The ground-state spin of Cr₁₀Fe₅ as a pentagonal cupola

Sites 1…10 are Cr³⁺ (s = 3/2); sites 11…15 are Fe³⁺ (s = 5/2). H = Σ J Sᵢ·Sⱼ over 25 bonds (model values, cm⁻¹):
J = 30 on 11–12, 11–15, 12–13, 13–14, 14–15
J = 12 on 1–11, 2–11, 3–12, 4–12, 5–13, 6–13, 7–14, 8–14, 9–15, 10–15
J = 6 on 1–2, 1–10, 2–3, 3–4, 4–5, 5–6, 6–7, 7–8, 8–9, 9–10
Without diagonalizing, which total spin from 1/2 to 55/2 has the least energy E(S)? M is the total Sᶻ.

Bounds, including those in the coupled state's steps, are rounded outwards (lower ones down, upper ones up). Differences and the percentage come from the printed bounds.

Lieb–Mattis fails on the loop 1–2–11–1, with its 3 antiferromagnetic bonds. A best collinear state turns 3, 4, 7…11, 13 down and frustrates 1–2, 3–4, 5–6, 7–8, 8–9, 9–10, 14–15, for an energy −1522.5 + 2×268.5 = −985.5 and |M| = 1/2.

S(A) sums the spins on the sites A, and a ⊗ b → c gives the sizes of two spins and of their sum. In a coupled state Sᵢ acts as gᵢS(A) (projection theorem), with g = 1 at first. Joining A to B adds the energy K times the product S(A)·S(B), where K = Σ J gᵢgⱼ over the bonds between them:
  Align S(1,2) to 3: g = 1/2, inner bonds 6×2.25 = 13.5.
  Align S(3,4) to 3: g = 1/2, inner bonds 6×2.25 = 13.5.
  Align S(5,6,12) to 11/2: g = 3/11 for s = 3/2 and 5/11 for s = 5/2, inner bonds 6×2.25 = 13.5.
  Align S(7,13) to 4: g = 3/8 for s = 3/2 and 5/8 for s = 5/2.
  Align S(8,15) to 4: g = 3/8 for s = 3/2 and 5/8 for s = 5/2.
  Align S(9,10,11) to 11/2: g = 3/11 for s = 3/2 and 5/11 for s = 5/2, inner bonds 6×2.25 = 13.5.
  S(1,2) with S(9,10,11), 3 ⊗ 11/2 → 5/2: product (8.75 − 12 − 35.75)/2 = −19.5, K = 6×(3/11)×(1/2) + 2×12×(5/11)×(1/2) = 69/11, energy −2691/22; g scales by (12 − 19.5)/8.75 = −6/7 and 13/7.
  S(1,2,9,10,11) with S(8,15), 5/2 ⊗ 4 → 3/2: product (3.75 − 8.75 − 20)/2 = −12.5, K = 6×(3/8)×(39/77) + 2×12×(39/77)×(5/8) + 30×(5/8)×(65/77) = 3783/154, energy < −307.06; g scales by (8.75 − 12.5)/3.75 = −1 and 2.
  S(1,2,8,9,10,11,15) with S₁₄, 3/2 ⊗ 5/2 → 1: product (2 − 3.75 − 8.75)/2 = −5.25, K = 12×(3/4) + 30×(5/4) = 46.5, energy −244.125; g scales by (3.75 − 5.25)/2 = −3/4 and 7/4.
  S(1,2,8,9,10,11,14,15) with S(7,13), 1 ⊗ 4 → 3: product (12 − 2 − 20)/2 = −5, K = 6×(−9/16)×(3/8) + 12×(3/8)×(7/4) + 30×(5/8)×(7/4) = 2523/64, energy −12615/64; g scales by (2 − 5)/12 = −1/4 and 5/4.
  S(1,2,7…11,13,14,15) with S(3,4), 3 ⊗ 3 → 6: product (42 − 12 − 12)/2 = 9, K = 6×(9/112)×(1/2) = 27/112, energy 243/112; g scales by 1/2 and 1/2.
  S(1,2,3,4,7…11,13,14,15) with S(5,6,12), 6 ⊗ 11/2 → 1/2: product (0.75 − 42 − 35.75)/2 = −38.5, K = 2×12×(1/4)×(5/11) + 6×(1/4)×(3/11) + 6×(15/64)×(3/11) + 30×(−195/2464)×(5/11) + 2×12×(3/11)×(25/64) + 30×(25/64)×(5/11) > 10.3242, energy < −397.48.
So min E ≤ 4×13.5 − 2691/22 − 307.06 − 244.125 − 12615/64 + 243/112 − 397.48 < −1211.9, with S = 1/2. A matrix-product state certifies E(1/2) ≤ −1373.7. Any sector with a lower bound above that is out.

Split H − 60M into solvable pieces, whose minima add up to a lower bound. M′ is a piece's own M:
  6 S₁·S₁₀ − 18M′ is least at 3/2 ⊗ 3/2 → 2: 6×(−0.75) − 18×2 = −40.5; likewise S₂·S₃, S₄·S₅, S₆·S₇ and S₈·S₉
  4.5 S₁₁·S₁₂ − 9M′ is least at 5/2 ⊗ 5/2 → 1: 4.5×(−7.75) − 9×1 = −43.875; likewise S₁₁·S₁₅, S₁₂·S₁₃, S₁₃·S₁₄ and S₁₄·S₁₅
  6 S₁₁·S(1,2) − 21M′ is least at 5/2 ⊗ 3 → 5/2: 6×(−6) − 21×(5/2) = −88.5; likewise S₁₂·S(3,4), S₁₃·S(5,6), S₁₄·S(7,8) and S₁₅·S(9,10)
  12.75 S₁₁·S(12,15) is least at 5/2 ⊗ 5 → 5/2: 12.75×(−15) = −191.25; likewise S₁₂·S(11,13), S₁₃·S(12,14), S₁₄·S(13,15) and S₁₅·S(11,14)
  3 S(1,2,11)² − 21M′ is least at spin 5/2: 3×8.75 − 21×(5/2) = −26.25; likewise S(3,4,12)², S(5,6,13)², S(7,8,14)² and S(9,10,15)²
Bonds in several pieces get their full J: 2×6 = 12 on 1–11; 2×12.75 + 4.5 = 30 on 11–12 (and bonds equivalent by symmetry). The pieces' fields total 2×21 + 18 = 60 on 1…10; 2×21 + 2×9 = 60 on 11…15. Subtract the squares' s(s+1) terms, 243.75. The sum is −5×40.5 − 5×43.875 − 5×88.5 − 5×191.25 − 5×26.25 − 243.75 = −2195.625, so at M = S, E(S) ≥ −2195.625 + 60S. That reaches −1373.7 at S ≈ 13.70, and excludes S ≥ 29/2.

A moment bound minimizes ⟨H⟩ requiring only ⟨O†O⟩ ≥ 0 for spin polynomials O of a given degree (at degree 3, scalars and vectors on connected sites), and that S² acts as S(S+1) in the moments used. Optimality adds two facts about a sector's lowest state: ⟨[H, Sᵢ·Sⱼ×Sₖ]⟩ = 0, and ⟨[O, [H, O]]⟩ ≥ 0 for O = Σ c Sᵢ·Sⱼ. Certified bounds on E(S) (costs are for S = 1/2), with a dash where one wasn't run:
S | multiplets | degree 1 (14 moments, <0.1 s) ≥ | degree 2 (609, 1 s) ≥ | + optimality (609, 2 s) ≥ | + degree 3 (2494, 12 s) ≥ | trial ≤
1/2 | 2.1×10⁷ | −1740.4 | −1394.6 | −1387.8 | −1377.4 | −1373.7
3/2 | 4.0×10⁷ | −1735.9 | −1390.7 | −1383.6 | −1373.2 | −1366.8
5/2 | 5.5×10⁷ | −1728.3 | −1383.4 | −1376.3 | −1365.6 | –
7/2 | 6.6×10⁷ | −1717.7 | −1372.9 | – | – | –
9/2 | 7.0×10⁷ | −1703.9 | −1359.1 | – | – | –
11/2 | 7.0×10⁷ | −1687.0 | −1341.9 | – | – | –
13/2 | 6.5×10⁷ | −1666.8 | −1321.2 | – | – | –
15/2 | 5.7×10⁷ | −1643.3 | −1296.9 | – | – | –
17/2 | 4.8×10⁷ | −1616.2 | −1268.7 | – | – | –
19/2 | 3.8×10⁷ | −1585.6 | −1236.5 | – | – | –
21/2 | 2.8×10⁷ | −1551.0 | −1199.8 | – | – | –
23/2 | 2.0×10⁷ | −1512.4 | −1158.3 | – | – | –
25/2 | 1.4×10⁷ | −1469.4 | −1111.1 | – | – | –
27/2 | 8,928,355 | −1421.6 | −1056.8 | – | – | –
The spins not listed are already excluded.

Degree 1 removes none; degree 2 removes S = 7/2 to 27/2; optimality removes none; degree 3 removes S = 3/2 and 5/2. E(1/2) is enclosed to 3.7 cm⁻¹ (0.27% of 1373.7). So the ground state has S = 1/2, as the collinear state suggests. The lowest level of another spin lies between −1373.2 + 1373.7 = 0.5 and −1366.8 + 1377.4 = 10.6 cm⁻¹ higher.

Uncertified, symmetrized ⟨Sᵢ·Sⱼ⟩ at S = 1/2 in the last relaxation (trial state in brackets), for one bond of each symmetry class: 1.93 (1.95) on 1–2, −2.89 (−2.85) on 1–10, −3.96 (−3.97) on 1–11, −5.82 (−5.80) on 11–12.